A ladder of bounds on the lowest ¹Σ⁺, ³Σ⁺ and ³Π levels of LiHeH₂⁵⁺ (line with spacings R, 2R/3 and R, R = 1.25 bohr)

Two electrons move in the continuum around fixed nuclei: Li, He, H(1) and H(2) lie on a line in that order, with spacings R, 2R/3 and R, where R = 1.25. In atomic units Ĥ = h₁ + h₂ + 1/r₁₂, with h = −∇²/2 − 3/r_Li − 2/r_He − 1/r_H(1) − 1/r_H(2). Energies omit the nuclear repulsion, 2/0.8333 + 1/1.25 + 6/1.25 + 2/2.0833 + 3/2.0833 + 3/3.3333 ≈ 11.300. The point group is C∞v, of whose rotations about the z axis only multiples of 45° are used to sort the states. In each of the sectors ¹Σ⁺ (totally symmetric), ³Σ⁺ and ³Π (transforming like x), the levels are E₀ ≤ E₁ ≤ …, with each multiplet counted once. Enclose E₀.

Bounds are rounded outwards (lower ones and ρ down, upper ones up). Percentage gaps come from the printed numbers.

The simplest bound unites the centres. With the hydrogen-like g_A = −∇²/2 − 7/r_A, h = (3/7)g_Li + (2/7)g_He + (1/7)g_H(1) + (1/7)g_H(2), so dropping the repulsion and filling each g's shells gives at least −49 for singlets (1s²) and −30.625 for triplets (1s 2s). The states of h below −1.1 are counted by the eigenvalues above 1 of its Birman–Schwinger kernel. Expanding that in 2024 Sturmians, with a bound on the rest, shows that eigenvalue number 32 is at most 0.98, so there are only 31: 11×σ + 6×π + 3×δ + φ. Gaussian orbitals |i⟩ approximate those, and 5×σ + 3×π + δ more allow for correlation. Bounds on their residuals prove h ≥ Σ eᵢ|i⟩⟨i| − 1.1(1 − P), where P projects on all 44. These are the main ones used below, with their radius about the centre of charge, their mean inverse distance from each kind of centre (which shows where they sit) and their e:

orbital | √⟨r²⟩ | ⟨1/r_Li⟩ | ⟨1/r_He⟩ | ⟨1/r_H(1)⟩ | ⟨1/r_H(2)⟩ | e
1σ | 1.14 | 2.70 | 1.04 | 0.57 | 0.33 | −7.039
2σ | 0.891 | 1.13 | 2.03 | 1.22 | 0.49 | −5.611
3σ | 1.60 | 0.62 | 0.95 | 1.27 | 0.92 | −3.519
1π | 1.44 | 0.81 | 0.86 | 0.63 | 0.38 | −3.342
4σ | 2.0 | 0.79 | 0.65 | 0.50 | 0.32 | −2.724
5σ | 2.2 | 0.69 | 0.68 | 0.67 | 0.66 | −2.506
2π | 1.9 | 0.65 | 0.64 | 0.65 | 0.46 | −2.450
3π | 2.8 | 0.44 | 0.51 | 0.43 | 0.35 | −1.837

¹Σ⁺ has 16·17/2 (σ⊗σ) + 9·10/2 (π⊗π) + 4·5/2 (δ⊗δ) + 1·2/2 (φ⊗φ) = 192 configurations. ³Σ⁺ has 16·15/2 (σ⊗σ) + 9·8/2 (π⊗π) + 4·3/2 (δ⊗δ) = 162 configurations. ³Π has 16·9 (σ⊗π) + 9·4 (π⊗δ) + 4·1 (δ⊗φ) = 184 configurations. Without repulsion a configuration has its bare energy, the sum of its e. A state with an electron outside P is only known to lie above −7.039 − 1.1 = −8.139, a ceiling on every bound from these orbitals. Bazley's projection restores part of the repulsion: by Cauchy–Schwarz, 1/r₁₂ is at least the operator that is (Q r₁₂ Q)⁻¹ on a set Q of configurations and 0 elsewhere, so that replacement lowers every level.

Alone in Q, a configuration is lifted by 1/⟨r₁₂⟩, which is less than its true ⟨1/r₁₂⟩, while the others stay at their bare energies. The lowest few are:

sector | configuration | bare | ⟨r₁₂⟩ | bare + 1/⟨r₁₂⟩ | ⟨1/r₁₂⟩
¹Σ⁺ | (1σ)² | −7.039 − 7.039 = −14.078 | 0.8413 | −12.89 | 1.66
¹Σ⁺ | 1σ 2σ | −7.039 − 5.611 = −12.650 | 1.189 | −11.81 | 1.23
¹Σ⁺ | (2σ)² | −5.611 − 5.611 = −11.222 | 1.114 | −10.32 | 1.28
¹Σ⁺ | 1σ 3σ | −7.039 − 3.519 = −10.558 | 2.166 | −10.10 | 0.674
³Σ⁺ | 1σ 2σ | −7.039 − 5.611 = −12.650 | 1.518 | −11.99 | 0.743
³Σ⁺ | 1σ 3σ | −7.039 − 3.519 = −10.558 | 2.208 | −10.11 | 0.560
³Σ⁺ | 1σ 4σ | −7.039 − 2.724 = −9.763 | 1.854 | −9.22 | 0.625
³Σ⁺ | 1σ 5σ | −7.039 − 2.506 = −9.545 | 2.197 | −9.09 | 0.610
³Π | 1σ 1π | −7.039 − 3.342 = −10.381 | 1.582 | −9.75 | 0.743
³Π | 1σ 2π | −7.039 − 2.450 = −9.489 | 2.065 | −9.00 | 0.598
³Π | 2σ 1π | −5.611 − 3.342 = −8.953 | 1.618 | −8.33 | 0.723
³Π | 1σ 3π | −7.039 − 1.837 = −8.876 | 2.780 | −8.52 | 0.443

With Q made of all configurations of the lowest orbitals (160 s in all), each sector's first two levels are bounded as follows:

orbitals | size of Q in ¹Σ⁺ | E₀ ≥ | E₁ ≥ | size of Q in ³Σ⁺ | E₀ ≥ | E₁ ≥ | size of Q in ³Π | E₀ ≥ | E₁ ≥
1 | 1 | −12.890 | −12.650 | 0 | −12.650 | −10.558 | 0 | −10.381 | −9.489
2 | 3 | −12.855 | −11.689 | 1 | −11.992 | −10.558 | 0 | −10.381 | −9.489
3 | 6 | −12.850 | −11.652 | 3 | −11.971 | −10.085 | 0 | −10.381 | −9.489
5 | 7 | −12.844 | −11.651 | 3 | −11.971 | −10.085 | 3 | −9.748 | −9.489
7 | 16 | −12.820 | −11.637 | 10 | −11.961 | −10.065 | 5 | −9.743 | −9.489
12 | 25 | −12.813 | −11.618 | 16 | −11.956 | −10.057 | 14 | −9.730 | −8.979
18 | 47 | −12.806 | −11.613 | 34 | −11.955 | −10.056 | 36 | −9.717 | −8.966
31 | 94 | −12.801 | −11.606 | 73 | −11.952 | −10.052 | 87 | −9.712 | −8.957
37 | 134 | −12.772 | −11.583 | 109 | −11.949 | −10.049 | 131 | −9.702 | −8.940
44 | 192 | −12.727 | −11.522 | 162 | −11.933 | −10.036 | 184 | −9.690 | −8.937

For a normalized ψ of K symmetrized correlated Gaussians, λ = ⟨Ĥ⟩ is an upper bound and r = (Ĥ − λ)ψ is the residual. If λ < ρ ≤ E₁, then (Ĥ − E₀)(Ĥ − ρ) ≥ 0, which gives Temple's E₀ ≥ λ − ‖r‖²/(ρ − λ). Even with half its kinetic energy, h is certified to stay above −13.1. So with T the electrons' kinetic energy and any s > 0, Ĥ + c ≥ (T + s)/2 for c = 26.2 + s/2. Dividing the product by Ĥ + c discounts the residual's short wavelengths, and gives the weighted bound E₀ ≥ λ − μ(ρ + c)/(ρ − λ) for a certified μ ≥ 2⟨r|(T + s)⁻¹|r⟩. Both norms are rounded up far enough to cover the rounding of λ.

¹Σ⁺ has ρ = −11.522, s = 5 and c = 28.7:

K | λ | ‖r‖² | μ | Temple's bound | weighted bound | seconds
4 | −12.410 | 27.3 | 0.391 | −43.2 | −19.974 | 0.1
8 | −12.579 | 19.5 | 0.139 | −31.1 | −14.838 | 0.3
16 | −12.631 | 11.3 | 0.0341 | −22.9 | −13.160 | 0.5
32 | −12.6444 | 5.48 | 0.00646 | −17.53 | −12.7433 | 1.2
64 | −12.6468 | 2.68 | 0.000814 | −15.03 | −12.6593 | 3.1
128 | −12.64710 | 1.06 | 7.72×10⁻⁵ | −13.590 | −12.64828 | 9.2
256 | −12.647135 | 0.400 | 6.95×10⁻⁶ | −13.003 | −12.647242 | 39

In the last row ρ − λ = 1.125135, so the weighted bound subtracts 6.95×10⁻⁶·17.178/1.125135 ≤ 0.000107.

³Σ⁺ has ρ = −10.036, s = 5 and c = 28.7:

K | λ | ‖r‖² | μ | Temple's bound | weighted bound | seconds
4 | −11.765 | 22.5 | 0.231 | −24.8 | −14.259 | 0.08
8 | −11.861 | 14.8 | 0.0879 | −19.98 | −12.760 | 0.2
16 | −11.900 | 11.0 | 0.0278 | −17.81 | −12.179 | 0.4
32 | −11.9119 | 5.18 | 0.00537 | −14.68 | −11.9654 | 0.9
64 | −11.91397 | 2.44 | 0.000660 | −13.22 | −11.92053 | 2.6
128 | −11.914214 | 0.824 | 6.29×10⁻⁵ | −12.353 | −11.914840 | 9.1
256 | −11.9142359 | 0.309 | 6.23×10⁻⁶ | −12.079 | −11.9142979 | 33

In the last row ρ − λ = 1.8782359, so the weighted bound subtracts 6.23×10⁻⁶·18.664/1.8782359 ≤ 0.0000620.

³Π has ρ = −8.937, s = 5 and c = 28.7 (its Gaussians also reach ³Φ, which Bazley's bound puts above −8.139):

K | λ | ‖r‖² | μ | Temple's bound | weighted bound | seconds
4 | −9.546 | 14.6 | 0.144 | −33.6 | −14.220 | 0.1
8 | −9.633 | 10.6 | 0.0611 | −24.9 | −11.368 | 0.3
16 | −9.664 | 6.67 | 0.0192 | −18.84 | −10.186 | 0.8
32 | −9.673 | 3.52 | 0.00452 | −14.46 | −9.795 | 1.8
64 | −9.6754 | 1.62 | 0.000705 | −11.87 | −9.6943 | 5.3
128 | −9.67570 | 0.721 | 0.000148 | −10.652 | −9.67966 | 16
256 | −9.675748 | 0.333 | 3.57×10⁻⁵ | −10.127 | −9.676704 | 61

In the last row ρ − λ = 0.738748, so the weighted bound subtracts 3.57×10⁻⁵·19.763/0.738748 ≤ 0.000956.

Here are the lower bounds together. In brackets is each one's gap to the best upper bound, relative to the ionization energy (the ion's ground energy, from a separate trial function, less this level's upper bound: −7.033 + 12.647 = 5.614 for ¹Σ⁺, −7.033 + 11.914 = 4.881 for ³Σ⁺, −7.033 + 9.675 = 2.642 for ³Π).

method | ¹Σ⁺ | ³Σ⁺ | ³Π
united centres | −49 (648%) | −30.625 (383%) | −30.625 (793%)
bare | −14.078 (25%) | −12.650 (15%) | −10.381 (27%)
Bazley, one configuration | −12.890 (4.3%) | −11.992 (1.6%) | −9.749 (2.8%)
Bazley, 44 orbitals | −12.727 (1.4%) | −11.933 (0.38%) | −9.690 (0.54%)
Temple | −13.003 (6.3%) | −12.079 (3.4%) | −10.127 (17%)
weighted | −12.647242 (0.0019%) | −11.9142979 (0.0013%) | −9.676704 (0.036%)
E₀ ∈ | [−12.647242, −12.647135] | [−11.9142979, −11.9142359] | [−9.676704, −9.675748]

³Σ⁺ − ¹Σ⁺ is in [0.7328371, 0.7330061], and the first row whose bound on ³Σ⁺ proves that order is "Bazley, one configuration". ³Π − ¹Σ⁺ is in [2.970431, 2.971494], and the first row whose bound on ³Π proves that order is "bare". Adding 11.3 for the centres puts ¹Σ⁺ above −1.348, at least 5.874 above separated ground-state Li⁺ + He²⁺ + H⁺ + H⁺ (at most −(3 − 5/16)² ≤ −7.222, by a screened 1s² trial function). Adding 11.3 for the centres puts ³Σ⁺ above −0.615, at least 5.885 above separated ground-state Li²⁺ + He⁺ + H⁺ + H⁺ (−9/2 − 2 = −6.5). The lowest triplet is ³Σ⁺, as the same methods give ³Π ≥ −9.676704, ³Δ ≥ −8.588 and at least −8.139 in every other sector. The last trial functions have these means, which are not bounds (Σ runs over the electrons, and equivalent centres are averaged):

state | kinetic energy | r₁₂ | 1/r₁₂ | Σ1/r_Li | Σ1/r_He | Σ1/r_H(1) | Σ1/r_H(2)
¹Σ⁺ | 6.533 | 1.13 | 1.190 | 4.393 | 2.547 | 1.379 | 0.717
³Σ⁺ | 7.353 | 1.59 | 0.705 | 3.774 | 2.986 | 1.842 | 0.836
³Π | 5.490 | 1.78 | 0.655 | 3.385 | 1.854 | 1.226 | 0.731